Ground-state bootstrap of three planar rotors with dipole-like coupling

The angles φⱼ have period 2π, and nⱼ = −i ∂/∂φⱼ has no cut-off. H = n₁² + n₂² + n₃² + V, with
  V = 2 cos 2φ₁ − 4.5 cos(φ₁ + φ₃) − 1.5 cos(φ₁ − φ₃) + cos 2φ₂ − 4.5 cos(φ₂ + φ₃) − 1.5 cos(φ₂ − φ₃).
Bound the ground energy E₀ on both sides.

Bounds are rounded outwards (lower ones down, upper ones up). Gaps and growth factors come from the printed numbers.

The ground state is invariant under (φ₁, φ₂, φ₃) → (−φ₁, −φ₂, −φ₃) and (φ₁, φ₂, φ₃) → (φ₁ + π, φ₂ + π, φ₃ + π). For an angle θ, write i[H, θ] = 2κm with [θ, m] = i, and V′ = i[m, V]. The stationarity of m sin tθ is the recursion 2κt⟨m cos tθ m⟩ = ⟨V′ sin tθ⟩ − ½κt³⟨cos tθ⟩. For instance, at t = 1:
  θ = 2φ₁: κ = 4, m = 0.5n₁, V′ = −2 sin 2φ₁ + 2.25 sin(φ₁ + φ₃) + 0.75 sin(φ₁ − φ₃)
    ⟨m cos θ m⟩ = (−8 − 16⟨cos 2φ₁⟩ + 3⟨cos(φ₁ + φ₃)⟩ + 9⟨cos(φ₁ − φ₃)⟩ + 8⟨cos 4φ₁⟩ − 9⟨cos(3φ₁ + φ₃)⟩ − 3⟨cos(3φ₁ − φ₃)⟩)/64
  θ = φ₁ + φ₃: κ = 2, m = 0.5n₁ + 0.5n₃, V′ = −2 sin 2φ₁ + 4.5 sin(φ₁ + φ₃) + 2.25 sin(φ₂ + φ₃) − 0.75 sin(φ₂ − φ₃)
    ⟨m cos θ m⟩ = (18 + 3⟨cos(φ₁ + φ₂)⟩ − 8⟨cos(φ₁ + φ₃)⟩ − 8⟨cos(φ₁ − φ₃)⟩ + 9⟨cos(φ₁ − φ₂)⟩ + 8⟨cos(3φ₁ + φ₃)⟩ − 18⟨cos(2φ₁ + 2φ₃)⟩ − 9⟨cos(φ₁ + φ₂ + 2φ₃)⟩ − 3⟨cos(φ₁ − φ₂ + 2φ₃)⟩)/32
  θ = φ₁ − φ₃: κ = 2, m = 0.5n₁ − 0.5n₃, V′ = −2 sin 2φ₁ + 1.5 sin(φ₁ − φ₃) − 2.25 sin(φ₂ + φ₃) + 0.75 sin(φ₂ − φ₃)
    ⟨m cos θ m⟩ = (6 + 9⟨cos(φ₁ + φ₂)⟩ − 8⟨cos(φ₁ + φ₃)⟩ − 8⟨cos(φ₁ − φ₃)⟩ + 3⟨cos(φ₁ − φ₂)⟩ + 8⟨cos(3φ₁ − φ₃)⟩ − 6⟨cos(2φ₁ − 2φ₃)⟩ − 3⟨cos(φ₁ + φ₂ − 2φ₃)⟩ − 9⟨cos(φ₁ − φ₂ − 2φ₃)⟩)/32

For a real periodic F, H is the local energy ε = (H exp F)/exp F plus a positive form in the operators ∂ⱼ − ∂ⱼF. Take
  F = −0.26 cos 2φ₁ + 0.79 cos(φ₁ + φ₃) + 0.28 cos(φ₁ − φ₃) − 0.07 cos 2φ₂ + 0.76 cos(φ₂ + φ₃) + 0.27 cos(φ₂ − φ₃)
  ∂₁F = 0.52 sin 2φ₁ − 0.79 sin(φ₁ + φ₃) − 0.28 sin(φ₁ − φ₃)
  ∂₂F = 0.14 sin 2φ₂ − 0.76 sin(φ₂ + φ₃) − 0.27 sin(φ₂ − φ₃)
  ∂₃F = −0.79 sin(φ₁ + φ₃) + 0.28 sin(φ₁ − φ₃) − 0.76 sin(φ₂ + φ₃) + 0.27 sin(φ₂ − φ₃)
  ε = −1.498 + 0.96 cos 2φ₁ − 0.4261 cos(φ₁ + φ₂) − 2.7744 cos(φ₁ + φ₃) − 0.5292 cos(φ₁ − φ₃) − 0.676 cos(φ₁ − φ₂) + 0.72 cos 2φ₂ − 2.9422 cos(φ₂ + φ₃) − 0.8536 cos(φ₂ − φ₃) + 0.1352 cos 4φ₁ − 0.4108 cos(3φ₁ + φ₃) − 0.1456 cos(3φ₁ − φ₃) + 0.6241 cos(2φ₁ + 2φ₃) + 0.0784 cos(2φ₁ − 2φ₃) + 0.6004 cos(φ₁ + φ₂ + 2φ₃) + 0.0756 cos(φ₁ + φ₂ − 2φ₃) + 0.2133 cos(φ₁ − φ₂ + 2φ₃) + 0.2128 cos(φ₁ − φ₂ − 2φ₃) + 0.0098 cos 4φ₂ − 0.1064 cos(3φ₂ + φ₃) − 0.0378 cos(3φ₂ − φ₃) + 0.5776 cos(2φ₂ + 2φ₃) + 0.0729 cos(2φ₂ − 2φ₃)
A sum of squares proves ε ≥ −6.45, so E₀ ≥ −6.45.

At level L, an operator O combines products of up to L of V's exponentials, and of up to L − 1 with one nⱼ. Every state has ⟨O†O⟩ ≥ 0, and the ground state is stationary and has ⟨O†[H, O]⟩ ≥ 0 too. The least and greatest ⟨H⟩ that they allow bound E₀, by exactly checked semidefinite duals. The gap is from the lower bound to the best trial energy, relative to the zero-point energy, E₀ − min V ≈ 4.12.

L | operators | lower, from ⟨O†O⟩ alone | lower | upper | gap | seconds
1 | 16 | −6.16 | −5.99 | none | 0.10 | 0.09
2 | 106 | −5.606 | −5.577 | −3.91 | 0.0029 | 55

Trial states give E₀ ≤ −5.20 (a product state) and E₀ ≤ −5.565 (all |nⱼ| ≤ 9). With constraints left out at level 2:

restriction | lower | distance from the best trial energy grows by
⟨O†[H, O]⟩ ≥ 0 only at level 1, stationarity kept | −5.602 | ×3.1
no product of two exponentials | −5.635 | ×5.8
no new operator uses 2φ₁ | −5.586 | ×1.8

The constraints bound other means too. The last two columns are uncertified.

mean of | certified at level 2, with ⟨H⟩ ≤ the trial energy | an optimum of ⟨O†O⟩ ≥ 0 at level 1 | product state
cos(φ₁ − φ₃) | [0.316, 0.408] | 0.36 | 0.65
cos(φ₁ + φ₃) | [0.711, 0.726] | 0.72 | 0.65

The harmonic approximation min V + ½Σω, with min V ≈ −9.687 and ω ≈ 1.58, 3.38, 5.11, gives −4.652, which is provably too high.